Rydberg blockade on an 8×4 array, at detuning Δ = 0

32 atoms sit on a square grid of spacing 1:
  1  2  3  4
  5  6  7  8
  9 10 11 12
 13 14 15 16
 17 18 19 20
 21 22 23 24
 25 26 27 28
 29 30 31 32
A radius of 1.6 blockades 94 pairs. No such pair may be doubly excited. In units of half the Rabi frequency, H = −Σ σˣᵢ − Δk on the allowed configurations, where k counts excited atoms and Δ = 0. Bound the lowest energy E₀.

Bounds, including those on Hψ/ψ, ⟨k⟩ and the cliques' levels, are rounded outwards (lower ones down, upper ones up). Widths come from the printed bounds.

Keeping the blockade only inside the cliques {1,2,5,6}, {3,4,7,8}, {9,10,13,14}, {11,12,15,16}, {17,18,21,22}, {19,20,23,24}, {25,26,29,30}, {27,28,31,32} enlarges the space, which can only lower the energy. Each clique is then a superatom whose drive grows as √size, with lowest level −√4 = −2, so E₀ ≥ −8×2 = −16.

Off-diagonal elements are ≤ 0, so E₀ ≥ min Hψ/ψ for any ψ > 0 (Barta). The N(k) configurations with k excitations leave at most F(k) atoms free to be excited. Take ψ = 0.5ᵏ. Then Hψ/ψ (last column) is lowest for an excited set that leaves the most free:
k | N | such a set | its free atoms | F | −k/0.5 − 0.5F ≥
0 | 1 | {} | {1…32} | 32 | −16
1 | 32 | {1} | {3,4,7…32} | 28 | −16
2 | 402 | {1,3} | {9…32} | 24 | −16
3 | 2564 | {1,3,9} | {11,12,15…32} | 20 | −16
4 | 9009 | {1,3,9,11} | {17…32} | 16 | −16
5 | 17,696 | {1,3,9,11,17} | {19,20,23…32} | 12 | −16
6 | 18,738 | {1,3,9,11,17,19} | {25…32} | 8 | −16
7 | 9636 | {1,3,9,11,17,19,25} | {27,28,31,32} | 4 | −16
8 | 1847 | {1,3,9,11,17,19,25,27} | {} | 0 | −16
So this ψ gives E₀ ≥ −16.00. From above, ψ = 0.45ᵏ weights the rows by N×0.2025ᵏ ≈ 1, 6.48, 16.5, 21.3, 15.1, 6.03, 1.29, 0.135, 0.00522. The unrounded weights give ⟨k⟩ ≥ 2.988, so E₀ ≤ −(2/0.45)⟨k⟩ ≤ −13.28.

Now let ψ be any function of k. Barta gives E₀ ≥ −16 if every ratio r(k) = ψ(k+1)/ψ(k) has F(k)r(k) ≤ 16 − k/r(k−1). Rounding each down:
  r(0) = 16/32 → 0.5
  r(1) = (16 − 1/0.5)/28 → 0.5
  r(2) = (16 − 2/0.5)/24 → 0.5
  r(3) = (16 − 3/0.5)/20 → 0.5
  r(4) = (16 − 4/0.5)/16 → 0.5
  r(5) = (16 − 5/0.5)/12 → 0.5
  r(6) = (16 − 6/0.5)/8 → 0.5
  r(7) = (16 − 7/0.5)/4 → 0.5
and finally 16 − 8/0.5 ≈ 0 ≥ 0. This is a tridiagonal eigenproblem with squared off-diagonals (k+1)F(k) = 32, 56, 72, 80, 80, 72, 56, 32. Rayleigh's upper bound replaces F(k) by its mean (k+1)N(k+1)/N(k), giving 32, 2²×402/32 ≈ 50.3, 3²×2564/402 ≈ 57.4, 4²×9009/2564 ≈ 56.2, 5²×17696/9009 ≈ 49.1, 6²×18738/17696 ≈ 38.1, 7²×9636/18738 ≈ 25.2, 8²×1847/9636 ≈ 12.3.

Barta's and Rayleigh's bounds, each optimized separately, with parameters counted after symmetry and widths relative to the 13.6412 that driving provably gains:
  ψ(k), from the two tridiagonal eigenvalues (8 parameters): [−16.0000, −13.3121], 20%
  a factor per excited atom (8 parameters, 0.1 s): [−16.0000, −13.5798], 18%
  × a function of k (15 parameters, 0.2 s): [−15.2778, −13.5882], 12%
  × a factor per free atom (22 parameters, 0.5 s): [−13.9836, −13.6372], 2.5%
  × pair factors at distance 2 in the blockade graph (50 parameters, 3 s): [−13.8441, −13.6386], 1.5%
  eigenvector (all 59,925 configurations, 0.1 s): [−13.6413, −13.6412]

Eigenvectors also give E₀ ≥ −12.8292 at Δ = −0.25 and −14.5271 at 0.25. By concavity in Δ, the ground state's ⟨k⟩ lies between 4(13.6412 − 12.8292) = 3.248 and 4(14.5271 − 13.6412) = 3.5436.